Five neutrons in the 0h11/2 shell with a Gaussian force: bounds on the lowest I = 13/2 level

Five neutrons occupy one j = 11/2 orbit, a finite basis of 12 states, as in the simplest model of ¹²⁵Sn on a ¹²⁰Sn core. In MeV,
H = −2 n₀ − 1.66 n₂ − 1.21 n₄ − 0.92 n₆ − 0.82 n₈ − 0.98 n₁₀,
where n_J counts the pairs of angular momentum J = 0, 2, …, 10. The pair energies come, scaled and rounded, from an attraction ∝ exp(−r²/μ²) that is the same in all partial waves, with μ = 1.5 in units of the oscillator length. Bound E, the lowest of the four levels with total spin I = 13/2.

Bounds are rounded outwards (lower ones down, upper ones up), and the certificate's collected terms down. Gaps and percentages come from the printed numbers.

⟨H⟩ depends only on the mean n_J ≥ 0, so minimizing it under any conditions that every state obeys bounds E from below. There are 5·4/2 = 10 pairs, so E ≥ 10·(−2) = −20. Written as a sum over pairs, I² fixes X = 6 n₂ + 20 n₄ + 42 n₆ + 72 n₈ + 110 n₁₀ at I(I + 1) + 5·3·j(j + 1) = 195/4 + 2145/4 = 585. These sum rules give −14.576, at n₀ = 103/22 and n₁₀ = 117/22.

The square of the rank-k multipole operator (k = 2, …, 11) can't be negative. Recoupled into pairs, it is G_k = 5 + 2 Σ R_k(J) n_J ≥ 0, with R_k(J) = −12{11/2 11/2 J; 11/2 11/2 k} (a 6j symbol). With v particles unpaired (the seniority), the quasi-spin Casimir gives n₀ = (5 − v)(9 − v)/24. The levels divide into 1 with v = 3 and 3 with v = 5, so n₀ ≤ 1/2.

Of these 11 inequalities the minimum violates six. Each step imposes the violated one that raises the bound most. Only the closest runners-up are named, and bounds come from the unrounded minima.
1. G₃ = 5 − (6006 n₀ + 3198 n₂ − 1058 n₄ − 2730 n₆ + 294 n₈ + 2574 n₁₀)/3003 is −8.92 there. Imposing G₃ ≥ 0 gives E ≥ −12.084, at n₀ ≈ 2.451, n₆ ≈ 3.608 and n₁₀ ≈ 3.941. In its place, G₁₁ (which was −4.4) would give −12.651, n₀ ≤ 1/2 would give −13.318 and G₅ (which was −7.9) would give −13.419.
2. Imposing n₀ ≤ 1/2 gives E ≥ −12.012, at n₀ = 1/2, n₂ ≈ 1.27, n₄ ≈ 3.64 and n₁₀ ≈ 4.59. In its place, G₅ (which was −5.0) would give −12.069, G₉ (which was −2.7) would give −12.071 and G₁₁ (which was −0.082) would give −12.082.
3. G₄ = 5 + (6006 n₀ + 1614 n₂ − 2593 n₄ − 525 n₆ + 2373 n₈ − 2871 n₁₀)/3003 is −0.85 there. Imposing G₄ ≥ 0 gives E ≥ −12.004, at n₀ = 1/2, n₂ ≈ 1.58, n₄ ≈ 2.84, n₆ ≈ 0.586 and n₁₀ ≈ 4.49.
Now all 11 hold. For a certificate, subtract the conditions with rounded multipliers, collect terms, and give all 10 pairs the lowest coefficient:
H ≥ H − 0.2663 G₃ − 0.06813 (1/2 − n₀) − 0.009559 G₄ − 0.006144 (X − 585)
≥ 2.18088 − 1.41839 n₀ − 1.41841 n₂ − 1.41845 n₄ − 1.41847 n₆ − 1.24386 n₈ − 1.41845 n₁₀
≥ 2.18088 − 10·1.41847 ≥ −12.004.
Leaving out one group at a time, the linear program falls to −13.318 without the odd-rank G_k, to −12.069 without seniority and to −12.012 without the even-rank G_k.

Trial states in this sector bound E from above. The one of seniority 3, with n_J ≈ 0.50, 1.29, 1.08, 2.05, 2.35, 2.73, gives E ≤ −10.937. One of greatest G₂, with n_J ≈ 0.11, 1.68, 1.91, 1.42, 1.55, 3.32, gives E ≤ −11.166. The best I = 13/2 vector in 30 determinants (20 ms), with n_J ≈ 0.11, 1.70, 1.90, 1.40, 1.59, 3.31, gives E ≤ −11.168. The best vector's excess of 0.836 MeV over −12.004 comes from the certificate's terms (multiplier times value in the unrounded state), led by 0.2663·1.91 for G₃ (61%), 0.17461·1.59 for n₈ (33%), 0.06813·0.390 for (1/2 − n₀) (3%) and 0.009559·2.35 for G₄ (3%).

For O of the form a†a†a† (T1) or a†a†a (T2), the three-body terms of O†O + OO† ≥ 0 cancel, which leaves 28 matrix conditions on the n_J, of size ≤ 6. Step 3 violates twelve, above all T2 at rank 5/2. That one implies 82 n₀ + 41 n₂ + 11 n₄ + 45 n₆ + 165 n₈ − 95 n₁₀ ≥ 0, where step 3 has −263, and this cut alone gives −11.852. With all 28, a minimum (uncertified) has n_J ≈ 0.50, 1.73, 1.57, 1.27, 1.35, 3.57.
conditions | E ≥ | gap | time
sum rules | −14.576 | 372% | <1 ms
linear program | −12.004 | 91% | 1 ms
+ T1 | −11.871 | 77% | 20 ms
+ T2 | −11.559 | 43% | 50 ms
Gaps to the upper bound are shares of the 0.915 MeV of binding below −10.253, the mean energy of all states. So −11.559 ≤ E ≤ −11.168 MeV, with the lower bound from the T2 row, whose own certificate isn't printed.

Nearby spins have these numbers of levels, two lower bounds and upper bound.
I | levels | linear program | + T1, T2 | E ≤
5/2 | 3 | −12.250 | −11.803 | −11.146
7/2 | 4 | −12.207 | −11.764 | −11.538
9/2 | 4 | −12.151 | −11.714 | −11.579
11/2 | 5 | −12.139 | −11.748 | −11.498
13/2 | 4 | −12.004 | −11.559 | −11.168
15/2 | 5 | −11.912 | −11.448 | −11.194
17/2 | 4 | −11.807 | −11.323 | −10.808
19/2 | 4 | −11.691 | −11.182 | −10.909
The ground state lies at or below −11.579. Run on all 17 possible spins, listed or not, the linear program leaves I ≤ 19/2 for it, the least bound among the rest being −11.562 at I = 21/2. Adding T1 and T2 leaves I ≤ 11/2, the least bound among the rest being −11.559 at I = 13/2.